Four estimates tested against bounds for the Ising model in a tilted field on two triangles that share a side

The bonds ⟨ij⟩ are 1–2, 1–3, 2–3, 2–4, 3–4. With Pauli matrices, H = Σ J ZᵢZⱼ − Σ h Xᵢ − Σ b Zᵢ. On which side of the lowest eigenvalue E₀ do the usual estimates from three moments of a state φ fall?
  (a) J = −1; h = 1; b = 1; φ is spread over all configurations
  (b) J = 1; h = 1; b = 1; φ is built from a configuration of lowest energy

Bounds are rounded outwards (lower ones down, upper ones up), while estimates and Ritz values are rounded to the nearest. Percentages come from the rounded numbers as printed.

(a) No off-diagonal element is positive, so by Perron–Frobenius some ground state is nonnegative and has every symmetry. Up to the site permutations (1 4) and (2 3), the amplitudes (with their weights) are ψ₁ on ↑↑↑↑ (1), ψ₂ on ↓↑↑↑ (2), ψ₃ on ↑↓↑↑ (2), ψ₄ on ↓↓↑↑ (4), ψ₅ on ↓↑↑↓ (1), ψ₆ on ↑↓↓↑ (1), ψ₇ on ↓↓↓↑ (2), ψ₈ on ↓↓↑↓ (2), ψ₉ on ↓↓↓↓ (1). The weight w counts the configurations that share an amplitude. H is symmetric for the squared norm Σ wψ², and ⟨H⟩ = Σ wψ(Hψ)/Σ wψ². On the amplitudes, H acts as
  (Hψ)₁ = −9ψ₁ − 2ψ₂ − 2ψ₃
  (Hψ)₂ = −ψ₁ − 3ψ₂ − 2ψ₄ − ψ₅
  (Hψ)₃ = −ψ₁ − ψ₃ − 2ψ₄ − ψ₆
  (Hψ)₄ = −ψ₂ − ψ₃ + ψ₄ − ψ₇ − ψ₈
  (Hψ)₅ = −2ψ₂ + 3ψ₅ − 2ψ₈
  (Hψ)₆ = −2ψ₃ + 3ψ₆ − 2ψ₇
  (Hψ)₇ = −2ψ₄ − ψ₆ + ψ₇ − ψ₉
  (Hψ)₈ = −2ψ₄ − ψ₅ + 3ψ₈ − ψ₉
  (Hψ)₉ = −2ψ₇ − 2ψ₈ − ψ₉

φ = (1, 1, 1, 1, 1, 1, 1, 1, 1) has Hφ = (−13, −7, −5, −3, −1, −1, −3, −1, −5) and H²φ = (141, 41, 25, 13, 13, 13, 9, 9, 13). Its means of H, H² and H³ are −64/16, 400/16, −2976/16, so its energy is η = −4, with variance σ² = 9 and third central moment κ = −14. In the span of φ and Hφ, the Ritz values are η + y ± √(y² + σ²) with y = κ/(2σ²), here −43/9 ± √(49/81 + 9) ≈ −7.877, −1.679, and φ's squared overlap with the lower state is p = [1 + y/√(y² + σ²)]/2 ≈ 0.375.

For any positive ψ, the lowest level is a weighted average of the entry-by-entry ratios Hψ/ψ, as the overlap of ψ with that nonnegative ground state shows. So the least ratio is a lower bound (Barta), while ⟨H⟩ is an upper bound. ψ = (60, 10, 8, 2, 2, 2, 1, 1, 1) gives Hψ = (−576, −96, −74, −18, −16, −12, −6, −4, −5), with ratios −9.6, −9.6, −9.25, −9, −8, −6, −6, −4, −5. The least gives E₀ ≥ −48/5 = −9.6, and ⟨H⟩ = (−34560 − 1920 − 1184 − 144 − 32 − 24 − 12 − 8 − 5)/(3600 + 200 + 128 + 16 + 4 + 4 + 2 + 2 + 1) ≤ −9.5751.

Hence −9.6 ≤ E₀ ≤ −9.5751, a gap of 4.3% of the trial energy's depth below the best unsymmetrized configuration (at −9). Numerically (uncertified) E₀ ≈ −9.5812, so the lower bound has 76% of the slack.

Set against that enclosure, the estimates from φ (with the Ritz values and p unrounded) are
  Weinstein, η − σ: −7.000, above E₀
  Temple, η − σ²/(β − η) with the upper Ritz value for β: −7.877, above E₀
  Davidson, which multiplies the lower Ritz value's gain on η by 2 − p: −10.302, below E₀
  connected moments, η − σ⁴/κ: 1.786, above E₀
Temple's formula has returned the lower Ritz value, an upper bound: it needs a β that is at most the second level. Weinstein's interval η ± σ always holds some level, but here not the lowest.

(b) Now
  (Hψ)₁ = ψ₁ − 2ψ₂ − 2ψ₃
  (Hψ)₂ = −ψ₁ − ψ₂ − 2ψ₄ − ψ₅
  (Hψ)₃ = −ψ₁ − 3ψ₃ − 2ψ₄ − ψ₆
  (Hψ)₄ = −ψ₂ − ψ₃ − ψ₄ − ψ₇ − ψ₈
  (Hψ)₅ = −2ψ₂ − 3ψ₅ − 2ψ₈
  (Hψ)₆ = −2ψ₃ − 3ψ₆ − 2ψ₇
  (Hψ)₇ = −2ψ₄ − ψ₆ + 3ψ₇ − ψ₉
  (Hψ)₈ = −2ψ₄ − ψ₅ + ψ₈ − ψ₉
  (Hψ)₉ = −2ψ₇ − 2ψ₈ + 9ψ₉

φ = (0, 0, 1, 0, 0, 0, 0, 0, 0) has Hφ = (−2, 0, −3, −1, 0, −2, 0, 0, 0) and H²φ = (4, 4, 15, 4, 0, 12, 4, 2, 0). Its means of H, H² and H³ are −6/2, 30/2, −138/2, so η = −3, with σ² = 6 and κ = 12. The Ritz values are −2 ± √(1 + 6) ≈ −4.646, 0.646, and p ≈ 0.689.

ψ = (25, 24, 55, 24, 31, 57, 13, 13, 4) gives Hψ = (−133, −128, −295, −129, −167, −307, −70, −70, −16), with ratios of about −5.32, −5.33, −5.36, −5.375, −5.39, −5.39, −5.38, −5.38, −4. The least gives E₀ ≥ −167/31 ≥ −5.3871, and ⟨H⟩ = (−3325 − 6144 − 32450 − 12384 − 5177 − 17499 − 1820 − 1820 − 64)/(625 + 1152 + 6050 + 2304 + 961 + 3249 + 338 + 338 + 16) ≤ −5.3670.

Hence −5.3871 ≤ E₀ ≤ −5.3670, a gap of 0.85% of the trial energy's depth below the best unsymmetrized configuration (at −3). Numerically E₀ ≈ −5.3673, so the lower bound has 99% of the slack.

Set against that enclosure, the estimates from φ (with the Ritz values and p unrounded) are
  Weinstein: −5.449, below E₀
  Temple: −4.646, above E₀
  Davidson: −5.158, above E₀
  connected moments: −6.000, below E₀